6 + 4 unequal charges on the sphere S² with the inverse-cube repulsion 1/r³

10 classical particles lie on the unit sphere in ℝ³: 6 of kind A with charge q = 1 and 4 of kind B with charge q = 2. A pair at chord distance r has the energy qq′ times 1/r³. Enclose the lowest total energy E₀.

Bounds are rounded outwards (lower ones down, upper ones up). Unless stated otherwise, gaps come from the printed bounds, and shares of the gap are rounded so that they add up.

With t = x·y = 1 − r²/2, two unit charges have f(t) = 1/(2 − 2t)^(3/2). The zonal polynomials of S² are P₁ = t, P₂ = (3t² − 1)/2, P₃ = (5t³ − 3t)/2, P₄ = (35t⁴ − 30t² + 3)/8, … By the addition theorem, Σ_ij z_i z_j P_k(t_ij) ≥ 0 for any weights z.

First take z = q. Then any h = Σ c_k P_k ≤ f with c₁, c₂, … ≥ 0 gives E₀ ≥ [196c₀ − 22h(1)]/2, as Σq = 14 and Σq² = 22. That is the Delsarte–Yudin problem for M = 98/11 ≈ 8.909 equal particles. If their low multipoles vanished, a particle's partners would have Σ t^j = M⟨t^j⟩ − 1, with the uniform average ⟨t^j⟩, that is −1, 1.9697, −1, 0.7818, … The best h of degree m touches f at the nodes t of their Gauss or Radau rule, with weights w, and proves 11 Σ w f. The table uses the unrounded t and w.
m | t (w) | f(t) | lower bound
1 | −0.126 (7.91) | 0.2957 | 25.7
2 | −1 (1.85), 0.140 (6.06) | 0.1250, 0.4436 | 32.10
3 | −0.693 (3.33), 0.285 (4.58) | 0.1606, 0.5850 | 35.35

A single h touches f at the same t for all pairs, whatever their charges. Instead give pairs of the kinds a and b their own h_ab = c_ab + Σ G_k[a, b] P_k ≤ f. If the matrices G_k are positive semidefinite, each multipole term T_k = ½ Σ_ij q_i q_j G_k[a_i, a_j] P_k(t_ij) is nonnegative, and E is a constant plus Σ_pairs qq′(f − h_ab) + Σ T_k. A certificate of degree 4, checked in interval arithmetic, is
h_AA = 0.7889 + 1.348 P₁ + 1.116 P₂ + 0.619 P₃ + 0.187 P₄
h_AB = 0.6873 + 1.058 P₁ + 0.758 P₂ + 0.341 P₃ + 0.076 P₄
h_BB = 0.5977 + 0.833 P₁ + 0.515 P₂ + 0.188 P₃ + 0.031 P₄
The G_k pass an exact positivity test, with determinants 0.0035, 0.00018, 9.1×10⁻⁵, 2.1×10⁻⁵. The constant is qq′c_ab for each pair, less ½q² Σ_k G_k[a, a] for each particle:
E₀ ≥ 15 × 0.7889 + 48 × 0.6873 + 24 × 0.5977 − 3 × 3.27 − 8 × 1.567 = 36.8227.

Semidefinite programs give the best certificates. The middle columns are the dual optimum's nearest shell with at least 0.05 partners, as t (partners), and are uncertified.
degree | A around A | A around B | B around B | lower bound | seconds
1 | −0.043 (5) | −0.116 (6) | −0.195 (3) | 25.8 | 0.08
2 | 0.26 (3.18) | 0.155 (5.2) | 0.035 (1.93) | 32.52 | 0.1
4 | 0.494 (1.81) | 0.325 (3.97) | 0.117 (1.44) | 36.845 | 0.2
5 | 0.479 (1.88) | 0.33 (3.89) | 0.145 (1.36) | 36.866 | 0.3
9 | 0.483 (1.86) | 0.333 (3.84) | 0.132 (1.42) | 36.900 | 0.6
16 | 0.483 (1.86) | 0.333 (3.84) | 0.132 (1.42) | 36.900 | 0.9

The best of 800 numerical descents (point group C4v) has its nearest pairs in these ranges (up to four in a row).
pairs | t (partners) | energy of all such pairs
A around A | 0.54 (1.33), 0.29 (1.33), −0.42 (0.67), −0.54 (1.33) | 8.1754
A around B | 0.36 (3), −0.36 (1), −0.75 (2) | 20.8684
B around B | 0.13 (2), −0.75 (1) | 8.1644
So 36.900 ≤ E₀ ≤ 37.209. Relative to the upper bound, the gap is 5.0% with a single h of degree 3, and with matrices 31% at degree 1, 13% at 2, 0.98% at 4, 0.92% at 5, 0.83% at 9 and 0.83% at 16.

From unrounded values, the last gap comes from f − h on AA pairs (57%), T₄ (10%), f − h on AB pairs (9%), T₇ (8%) and other terms, each no larger (16% in all). In the degree-16 certificate, the top eigenvectors of G₁, G₂, …, times the charges, weight a B 1.57, 1.35, 1.09, 0.69 times as much as an A, against the charge ratio 2.